He⁺ in a three-quarter ball with a harmonic potential: Temple and Lehmann bounds

In atomic units, H = −½∇² − 2/r + 0.03125r² acts in the 3D continuum region r < 3, 0 < φ < 3π/2, with ψ = 0 at r = 3 and ψ = 0 on the flat part of the boundary. The wave function is regular at r = 0. Enclose E, the lowest level with the angular factor (sin θ)^(2/3) sin(2φ/3). Levels are counted within that sector.

Bounds, including intermediate ones, are rounded outwards (lower ones down, upper ones up). Gaps and percentages come from the printed numbers.

If E < ρ ≤ E₂, the second level, then (H − E)(H − ρ) ≥ 0. That gives Temple's E ≥ ⟨H⟩ − variance/(ρ − ⟨H⟩) whenever ⟨H⟩ < ρ. The term 0.03125r² is at least 0. Removing the wall at r = 3 lowers every level, to the Coulomb level n = 2/3 + 2 = 8/3, so E₂ ≥ −2²/(2·(8/3)²) ≥ −0.2813. A share 0.5 of the kinetic energy holds −2/r above its level n = 5/3, −0.72/0.5. The other 0.5 sees the empty cavity, whose second level exceeds 2.923, so E₂ ≥ 0.5·2.923 − 0.72/0.5 = 0.02150. The tangent 2/r ≤ (187/288)/r² + 288/187 turns the empty cavity's Bessel order 7/6 into 1/4. That function's second positive zero exceeds 5.906, so E₂ ≥ 5.906²/18 − 288/187 ≥ 0.3977. Rounding down, take ρ = 0.3.

The angular factor is an eigenfunction of the angular Laplacian with eigenvalue −10/9. Put r = 3x and write the radial function as r^(2/3) f(x). On 0 < x < 1,
  Hf = [−48x f″ − 160f′ − (576 − 243x³)f]/(864x).
The measure is x^(10/3) dx, and f needs f(1) = 0. The first three basis functions are
  f₁ = 1 − x,  Hf₁ = −(13/27)/x + 2/3 + (9/32)x² − (9/32)x³
  f₂ = x − x²,  Hf₂ = −(5/27)/x − 5/27 + (2/3)x + (9/32)x³ − (9/32)x⁴
  f₃ = x² − x³,  Hf₃ = −13/27 + (2/9)x + (2/3)x² + (9/32)x⁴ − (9/32)x⁵
i, j | ⟨fᵢ, fⱼ⟩ | ⟨fᵢ, Hfⱼ⟩ | ⟨Hfᵢ, Hfⱼ⟩
1, 1 | 27/1976 | −19783/6520800 | ≈0.00957774472
1, 2 | 27/3344 | −1549/14044800 | ≈0.00939605963
2, 2 | 27/5225 | 4411093/2830027200 | ≈0.0110699417
1, 3 | 27/5225 | 174061/217694400 | ≈0.00937203195
2, 3 | 27/7700 | 761203/389558400 | ≈0.0123226221
3, 3 | 27/10850 | ≈0.00223040910 | ≈0.0146277547

Alone, f₁ has ⟨H⟩ = −19783/89100 ≈ −0.222 and variance 0.6517. Subtracting 0.6517/0.522 ≈ 1.25 gives E ≥ −1.48.
The 2×2 secular equation ε² − 1.36660ε − 0.875361 ≈ 0 has roots −0.47525 and 1.8419 (rounded up), so E ≤ −0.47525. Lehmann's vector, which maximizes the Temple bound, is near
  f = 3f₁ − 2f₂ = 3 − 5x + 2x²,
  Hf = −(29/27)/x + 64/27 − (4/3)x + (27/32)x² − (45/32)x³ + (9/16)x⁴,
with ⟨H⟩ ≈ −0.4223 and variance 0.2008. Subtracting 0.2008/0.7223 ≈ 0.2780 gives E ≥ −0.701.
The 3×3 secular equation ε³ − 6.33350ε² + 3.50099ε + 3.70315 ≈ 0 has roots −0.52269, 1.2678 and 5.5885 (rounded up), so E ≤ −0.52269. Lehmann's vector is near
  f = 7f₁ − 11f₂ + 5f₃ = 7 − 18x + 16x² − 5x³,
  Hf = −(4/3)/x + 116/27 − (56/9)x + (509/96)x² − (81/16)x³ + (9/2)x⁴ − (45/32)x⁵,
with ⟨H⟩ ≈ −0.5166 and variance 0.04594. Subtracting 0.04594/0.8166 ≈ 0.0563 gives E ≥ −0.5729.

More polynomials close the gap, which is given relative to Δ = E₂ − E ≈ 1.79:
functions | Ritz upper | Temple with Ritz's vector | Lehmann lower | gap/Δ | seconds
1 | −0.2 | −1.5 | −1.5 | 0.73 | 0.002
2 | −0.47 | −0.88 | −0.70 | 0.13 | 0.002
3 | −0.522 | −0.593 | −0.570 | 0.027 | 0.004
4 | −0.5265 | −0.5322 | −0.5303 | 0.0021 | 0.004
6 | −0.5266718 | −0.5266805 | −0.5266767 | 2.7e-6 | 0.008
8 | −0.5266719715 | −0.5266719779 | −0.5266719746 | 1.7e-9 | 0.01

The lower bound that each floor gives, with three functions (the last is min Hψ/ψ for a polynomial with one node):
floor | ρ | Lehmann
free atom | −0.2813 | −0.6891
shared kinetic energy | 0.0215 | −0.5953
inverse-square tangent | 0.3977 | −0.5648
local energy | 1.26 | −0.5401
At ρ = 0.3, raising the lower bound from −0.570 to −0.5266719746 closes 90% of the 3-function gap.

The sector's lowest level of H + g/r is concave in g, with slope ⟨1/r⟩. Local-energy bounds put it above −0.4368 at g = 0.1, above −0.6185 at g = −0.1 and below −0.5266 at g = 0. The two chords give 0.898 ≤ ⟨1/r⟩ ≤ 0.919.